Two-sided bounds for a Dirac particle in a charge screened by an exponential cloud

In the continuum in three dimensions (ħ = c = 1, unit mass), the radial Dirac equations are G′ + κG/r = (1 + E − V)F and F′ − κF/r = (1 − E + V)G, with V = −0.8(1/r + 0.01)e^(−0.02r). The less singular solution is taken at r = 0. Bound the lowest level above −1 for κ = −1 (1s1/2), κ = −2 (2p3/2) and κ = 1 (2p1/2). Errors are relative to the binding energy 1 − E.

Bounds are rounded outwards (lower ones down, upper ones up). Errors come from the printed numbers.

Eliminating F shows that Q = ∫[(G′ + κG/r)²/(1 + E − V) + (1 − E + V)G²] dr vanishes on an eigenfunction. Its denominator is positive for E > −1, as V ≤ 0. Completing the square with any guess y(r) for −F/G gives Q ≥ ∫(1 + y²)(L − E)G² dr, where L = V + (1 − y² + y′ − 2κy/r)/(1 + y²). So E ≥ inf L. Since Q falls as E rises, any G with Q < 0 at a trial energy under 1 puts a level below it (Talman's minimax). Averages are taken in G². From a simple start, and with coefficients from convex optimization, each step adds the term that does best and can be rounded and proved in interval arithmetic, with near ties going to the shorter formula. A few of the others, picked by rank, are compared with it, using unrounded and uncertified optima. The tables give L at a few radii, the lower bound's error, and the time to round and prove it. Errors are measured from the middle of a validated node count's interval.

Take κ = −1 (1s1/2). As V ≥ −0.8/r, E ≥ √(1 − 0.8²) ≥ 0.6000 (2.0%).
1. With y = 0.5, L = V + (0.75 + 1/r)/1.25 ≥ 0.6, tightest at r = ∞.
2. Adding r/(5 + r) removes 90% of the error. That gain would be 99% as large with e^(−0.2r) and 22% with r/√(0.04 + r²). With y = 0.501 − 0.0067r/(5 + r), y′ + 2y/r = 1.002/r − 0.0067(15 + 2r)/(5 + r)² and L ≥ 0.60718, tightest at r ≈ 0.73.
3. Adding r e^(−0.2r) removes 95% of the error. That gain would be 98% as large with r/(25 + r²) and 38% with r/(0.5 + r). With y = 0.5 − 0.0063r/(5 + r) + 0.00125r e^(−0.2r), y′ + 2y/r = 1/r − 0.0063(15 + 2r)/(5 + r)² + 0.00025(15 − r)e^(−0.2r) and L ≥ 0.60796, tightest at r ≈ 1.3.
A node count gives 0.60799857 < E < 0.60799858.
step | L(0.1) | L(0.5) | L(1.2) | L(2.3) | L(4) | error | time
1 | 0.6080 | 0.6080 | 0.6080 | 0.6080 | 0.6080 | 2.0% | 10 ms
2 | 0.61419 | 0.60736 | 0.60744 | 0.60845 | 0.60971 | 0.21% | 0.1 s
3 | 0.607983 | 0.607977 | 0.607960 | 0.608012 | 0.608346 | 0.0098% | 0.2 s
G = r e^(−1.1r) has ⟨V⟩ = −1192576/1367631 ≈ −0.87200 and ⟨1.1²/(1.638 − V)⟩ ≈ 0.50986, whose sum is below −0.362, so E ≤ 0.638 (7.7%). G = r^0.6 e^(−0.8r) has ⟨V⟩ ≈ −1.0586680956 and ⟨(0.4/r + 0.8)²/(1.607999 − V)⟩ ≈ 0.6666665594, whose sum is below −0.392001, so E ≤ 0.607999 (0.00011%). The Schrödinger equation gives about 0.6880, rest mass included, which these bounds exclude even without the node count.

Take κ = −2 (2p3/2). As V ≥ −0.8/r, E ≥ √(1 − (0.8/2)²) ≥ 0.9165 (11%).
1. With y = 0.209, L = V + (0.956319 + 0.836/r)/1.043681 ≥ 0.9162, tightest at r = ∞.
2. Adding r/(20 + r) removes 95% of the error. That gain would be 99% as large with e^(−0.05r). With y = 0.211 − 0.0124r/(20 + r), y′ + 4y/r = 0.844/r − 0.0496(25 + r)/(20 + r)² and L ≥ 0.9241, tightest at r ≈ 4.4 and ∞.
3. Adding r/(400 + r²) removes 96% of the error. That gain would be 98% as large with r e^(−0.05r). With y = 0.20897 − 0.011r/(20 + r) + 0.1626r/(400 + r²), y′ + 4y/r = 0.83588/r − 0.044(25 + r)/(20 + r)² + 0.1626(2000 + 3r²)/(400 + r²)² and L ≥ 0.924481, tightest at r ≈ 3.2 and 9.1.
A node count gives 0.92449483 < E < 0.92449484.
step | L(1) | L(3.2) | L(5.4) | L(8.6) | L(10) | error | time
1 | 0.9253 | 0.9246 | 0.9245 | 0.9244 | 0.9243 | 11% | 20 ms
2 | 0.92863 | 0.92426 | 0.92417 | 0.92470 | 0.92496 | 0.52% | 0.1 s
3 | 0.924806 | 0.924482 | 0.924491 | 0.924483 | 0.924485 | 0.018% | 0.3 s
G = r² e^(−0.43r) has ⟨V⟩ ≈ −0.1640200 and ⟨0.43²/(1.92469 − V)⟩ ≈ 0.0887006, whose sum is below −0.07531, so E ≤ 0.92469 (0.26%). G = r^1.81 e^(−0.395r) has ⟨V⟩ ≈ −0.166606067 and ⟨(0.19/r + 0.395)²/(1.9244986 − V)⟩ ≈ 0.091104603, whose sum is below −0.0755014, so E ≤ 0.9244986 (0.0050%).

Take κ = 1 (2p1/2).
1. With y = 0.248 − 1.6/(1 + r), y′ − 2y/r = −0.496/r + 1.6(2 + 3r)/(r(1 + r)²) and L ≥ 0.8832, tightest at r ≈ 1.5 and ∞.
2. Adding 1/(2 + r) removes 86% of the error. That gain would be 93% as large with r/√(1 + r²). With y = 0.22 − 2.6/(1 + r) + 1.351/(2 + r), y′ − 2y/r = −0.44/r + 2.6(2 + 3r)/(r(1 + r)²) − 1.351(4 + 3r)/(r(2 + r)²) and L ≥ 0.8998, tightest at r ≈ 0.95 and 4.9.
3. Adding 1/(0.5 + r) removes 81% of the error. That gain would be 99% as large with r/√(0.25 + r²). With y = 0.227 − 1.36/(1 + r) + 0.55/(2 + r) − 0.5709/(0.5 + r), y′ − 2y/r = −0.454/r + 1.36(2 + 3r)/(r(1 + r)²) − 0.55(4 + 3r)/(r(2 + r)²) + 2.2836(1 + 3r)/(r(1 + 2r)²) and L ≥ 0.90193, tightest at r ≈ 0.90 and 3.8.
A node count gives 0.902415 < E < 0.902416.
step | L(0.5) | L(1.9) | L(3.8) | L(6.5) | L(10) | error | time
1 | 0.9918 | 0.8849 | 0.8965 | 0.9003 | 0.8999 | 20% | 0.2 s
2 | 0.9173 | 0.9024 | 0.9003 | 0.9004 | 0.9025 | 2.7% | 0.3 s
3 | 0.90430 | 0.90245 | 0.90193 | 0.90258 | 0.90382 | 0.50% | 0.5 s
G = r² e^(−0.56r) has ⟨V⟩ ≈ −0.216012 and ⟨(3/r − 0.56)²/(1.9098 − V)⟩ ≈ 0.125782, whose sum is below −0.0902, so E ≤ 0.9098 (7.6%). G = r^1.13 e^(−0.366r) has ⟨V⟩ ≈ −0.2511279 and ⟨(2.13/r − 0.366)²/(1.90313 − V)⟩ ≈ 0.1542539, whose sum is below −0.09687, so E ≤ 0.90313 (0.73%).

Without the node counts, the best bounds above put E(−2) − E(−1) between 0.316482 and 0.316539, and E(1) − E(−2) between −0.0226 and −0.0213, which fixes the sign of this spin–orbit splitting.